At which order in the interaction does each density-matrix bound fail? Nitrilimine (HCNNH), (8e, 7o)

The model geometry is C1, with these bond lengths in Å: C–N1 1.19; N1–N2 1.23; C–H1 1.06; N2–H2 1.00. Angles: C–N1–N2 180°, H1–C–N1 136°, H2–N2–N1 115°. Dihedral: H1–C–N2–H2 −98°. H is the Coulomb Hamiltonian of 8 electrons in the 7 active orbitals of a singlet CASSCF/cc-pVDZ solution, with 7 inner orbitals kept full. The orbitals listed are the canonical Hartree–Fock orbitals of this H. This finite model is defined by its integrals in double precision, and its lower bounds say nothing about the continuum.

Orbitals (main atomic weights):
1: σ(N2–H2); N2 2p 45%, H2 1s 24%
2: π(C–N1, N1–N2); N1 2p 55%, N2 2p 25%
3: mixed; N1 2p 39%, C 2p 35%
4: nonbonding; N2 2p 45%, C 2p 45%
5: π*(C–N1, N1–N2); N1 2p 43%, N2 2p 28%
6: π*(C–N1); C 2p 60%, N1 2p 32%
7: σ*(N2–H2); H2 1s 54%, N2 2p 26%

The determinant Φ with occupations |2222000⟩ lies at −147.7979 hartree. E is H's lowest singlet eigenvalue, in millihartree (mEh) from there, and −E will be called the correlation energy. Now let F be Φ's Fock operator and H(λ) = F + λ(H − F), with integrals again in double precision. E(λ) is its lowest singlet eigenvalue minus ⟨Φ|H(λ)|Φ⟩. How do the lower bounds on E(λ)/λ² depend on λ?

Energy bounds are rounded outwards (lower ones down, upper ones up). The gaps and percentages that follow come from the printed numbers.

⟨H⟩ is linear in the one- and two-electron density matrices (the moments), so its minimum under conditions that every state obeys is a lower bound, here certified in interval arithmetic. The minimizing moments are called the optimum. With annihilators a, occupations n = a†a and their total N, ⟨B†B⟩ ≥ 0 for any linear combination B of monomials aa (D), a†a† (Q) or a†a (G). For aaa (T1) or a†aa (T2), the three-electron terms cancel in ⟨B†B + BB†⟩ ≥ 0. The moments are spin-invariant, and obey the sum rules ⟨X(N − 8)⟩ = ⟨XS_z⟩ = 0 for X = 1 or a†a.

The orbital energies are −772, −621, −461, −337, 213, 257, 728 mEh. As λ → 0, E/λ² tends to the MP2 energy. In it, moving electrons i,j → a,b gives −c(x² + y² − xy)/Δ, with the repulsion integrals x = (i,a|j,b) and y = (i,b|j,a), the rise Δ in orbital energies, and c = 1, 2 or 4 orderings of the indices. The largest terms are:
4,4 → 5,5: (4,5|4,5) = 134, so −134²/1100 = −16.3
3,4 → 5,6: (3,5|4,6) = −6 and (3,6|4,5) = −74, so −4×(6² + 74² − 6×74)/1268 = −16.0
3,3 → 6,6: (3,6|3,6) = 122, so −122²/1436 = −10.4
2,2 → 5,5: (2,5|2,5) = 113, so −113²/1668 = −7.7
2,3 → 5,6: (2,5|3,6) = 54 and (2,6|3,5) = 9, so −4×(54² + 9² − 54×9)/1552 = −6.5
1,1 → 7,7: (1,7|1,7) = 137, so −137²/3000 = −6.3
1,4 → 5,7: (1,5|4,7) = −9 and (1,7|4,5) = −51, so −4×(9² + 51² − 9×51)/2050 = −4.3
From unrounded integrals, all terms add up to −87.09 (uncertified).

Bounds on E/λ², from above by the numerically exact full-CI state Ψ, with each gap as a share of that correlation energy. Pauli caps each spin orbital at one electron, and – was not solved.
λ | weight of Φ | upper | D+Pauli | DQ | DG | DQG | DQG+T1 | DQG+T1+T2
1/32 | 0.99994 | −87.587 | −89392 (101961%) | −307 (251%) | −100.71 (15%) | −93.02 (6.2%) | −88.401 (0.93%) | –
1/16 | 0.99977 | −88.094 | −45016 (51000%) | −307 (248%) | −101.45 (15%) | −93.58 (6.2%) | −88.909 (0.93%) | –
1/8 | 0.9991 | −89.1483 | −22828 (25507%) | −309 (247%) | −103.02 (16%) | −94.80 (6.3%) | −89.983 (0.94%) | −89.1505 (0.0025%)
1/4 | 0.9960 | −91.4274 | −11733 (12733%) | −315 (245%) | −106.53 (17%) | −97.56 (6.7%) | −92.386 (1.0%) | −91.4420 (0.016%)
1/2 | 0.9819 | −96.8321 | −6192 (6295%) | −337 (248%) | −115.24 (19%) | −104.56 (8.0%) | −98.428 (1.6%) | −96.9403 (0.11%)
1 | 0.894 | −113.202 | −3467 (2963%) | −556 (391%) | −142.2 (26%) | −127.49 (13%) | −118.40 (4.6%) | −114.129 (0.82%)
2 | 0.090 | −208.37 | −2117 (916%) | −997 (378%) | −250.4 (20%) | −223.95 (7.5%) | −216.41 (3.9%) | −211.43 (1.5%)
−1/2 | 0.9875 | −80.5596 | −9985 (12295%) | −327 (306%) | −92.05 (14%) | −86.46 (7.3%) | −82.111 (1.9%) | −80.5905 (0.038%)
−1 | 0.954 | −76.0626 | −5601 (7264%) | −448 (489%) | −88.95 (17%) | −84.67 (11%) | −79.52 (4.5%) | −76.2564 (0.25%)
seconds at λ = 1 | – | – | 0.3 | 0.2 | 0.4 | 0.5 | 1 | 8.0

If a gap in E goes as λᵖ, then doubling λ multiplies the gap in E/λ² by 2ᵖ⁻².
conditions | λ | p
D+Pauli | 1/32 to 1/16 | 2 + log₂(44927.906/89304.413) = 1.0
DQ | 1/32 to 1/16 | 2 + log₂(218.906/219.413) = 2.0
DG | 1/32 to 1/16 | 2 + log₂(13.356/13.123) = 2.0
DQG | 1/32 to 1/16 | 2 + log₂(5.486/5.433) = 2.0
DQG+T1 | 1/32 to 1/16 | 2 + log₂(0.815/0.814) = 2.0
DQG+T1+T2 | 1/8 to 1/4 | 2 + log₂(0.0146/0.0022) = 4.7
To judge by these couplings: D+Pauli fails already at first order; DQ, DG, DQG and DQG+T1 get the second-order (MP2) term wrong; DQG+T1+T2 has an error that falls much faster than λ².

An eigenvalue is the least value of a condition's mean square over B with coefficients of norm 1. These are uncertified, like the moments below (– if above −10⁻⁵).
λ | 1/8 | 1/4 | 1/2 | 1 | 2 | −1/2 | −1
G at the DQ optimum | −0.014 | −0.056 | −0.23 | −1.5 | −2.0 | −0.17 | −0.92
T1 at the DQG optimum | −0.00007 | −0.00031 | −0.0015 | −0.011 | −0.096 | −0.0010 | −0.0045
T2 at the DQG optimum | −0.00011 | −0.00048 | −0.0024 | −0.017 | −0.15 | −0.0014 | −0.0064

At λ = 1/4, the DQ optimum violates G, for example on orbital 7 [σ*(N2–H2)]. For B = a†₇↑a₇↓, B†B = (1−n₇↑)n₇↓ = n₇↓ − n₇↑n₇↓ has the rounded mean 0.000 in Ψ, but −0.002 in that optimum.

At λ = 1/4, the DQG optimum violates T1, for example on orbitals 1 [σ(N2–H2)], 3 [mixed] and 6 [π*(C–N1)]. For B = a₆↑a₃↑a₁↑ (braces are anticommutators), {B†, B} = n₁↑n₃↑n₆↑ + (1−n₁↑)(1−n₃↑)(1−n₆↑) = 1 − n₁↑ − n₃↑ − n₆↑ + n₁↑n₃↑ + n₁↑n₆↑ + n₃↑n₆↑ has the mean 0.00007 in Ψ, but −0.00006 in that optimum.

At λ = 1/4, the DQG optimum violates T2, for example on orbitals 4 [nonbonding], 5 [π*(C–N1, N1–N2)] and 7 [σ*(N2–H2)]. Take B₁ = a†₄↓a₅↑a₄↑ and B₂ = a†₇↓a₇↑a₅↑.
rounded mean of | Ψ | DQG
{B₁†, B₁} = n₄↑(1−n₄↓)n₅↑ + (1−n₄↑)n₄↓(1−n₅↑) = n₄↓ − n₄↑n₄↓ + n₄↑n₅↑ − n₄↓n₅↑ | 0.00003 | 0.00002
{B₂†, B₂} = n₅↑n₇↑(1−n₇↓) + (1−n₅↑)(1−n₇↑)n₇↓ | 0.00011 | 0.00000
{B₁†, B₂} = −[n₅↑ + (1−n₅↑)]a†₄↑a†₇↓a₇↑a₄↓ = −a†₄↑a†₇↓a₇↑a₄↓ | −0.00002 | −0.00007
In the last column B₂ has a mean square of about zero, which by Cauchy–Schwarz leaves no room for such a cross term. For B = B₁ + B₂, ⟨B†B + BB†⟩ = 0.00002 + 0.00000 − 2×0.00007 = −0.00012, against 0.00010 in Ψ.

At λ = 2, the DQ optimum violates G, for example on orbitals 1 [σ(N2–H2)], 3 [mixed], 6 [π*(C–N1)] and 7 [σ*(N2–H2)]. Take B₁ = a†₃↑a₆↑ and B₂ = a†₁↑a₇↑.
rounded mean of | Ψ | DQ
B₁†B₁ = (1−n₃↑)n₆↑ = n₆↑ − n₃↑n₆↑ | 0.265 | 0.427
B₂†B₂ = (1−n₁↑)n₇↑ = n₇↑ − n₁↑n₇↑ | 0.101 | 0.395
B₁†B₂ = a†₆↑a₃↑a†₁↑a₇↑ = −a†₁↑a†₆↑a₇↑a₃↑ | −0.003 | −0.697
In the last column the cross term's size exceeds the Cauchy–Schwarz limit √(0.427×0.395) = 0.411. For B = B₁ + B₂, ⟨B†B⟩ = 0.427 + 0.395 − 2×0.697 = −0.572, against 0.360 in Ψ.

At λ = −1, the DG optimum violates Q, for example on orbitals 2 [π(C–N1, N1–N2)] and 5 [π*(C–N1, N1–N2)]. For B = a†₂↑a†₅↑, B†B = (1−n₂↑)(1−n₅↑) = 1 − n₂↑ − n₅↑ + n₂↑n₅↑ has the mean 0.0001 in Ψ, but −0.0018 in that optimum.

The DQ gap is 15 times the DG gap with repulsion (λ = 1), and 29 times it with attraction (λ = −1).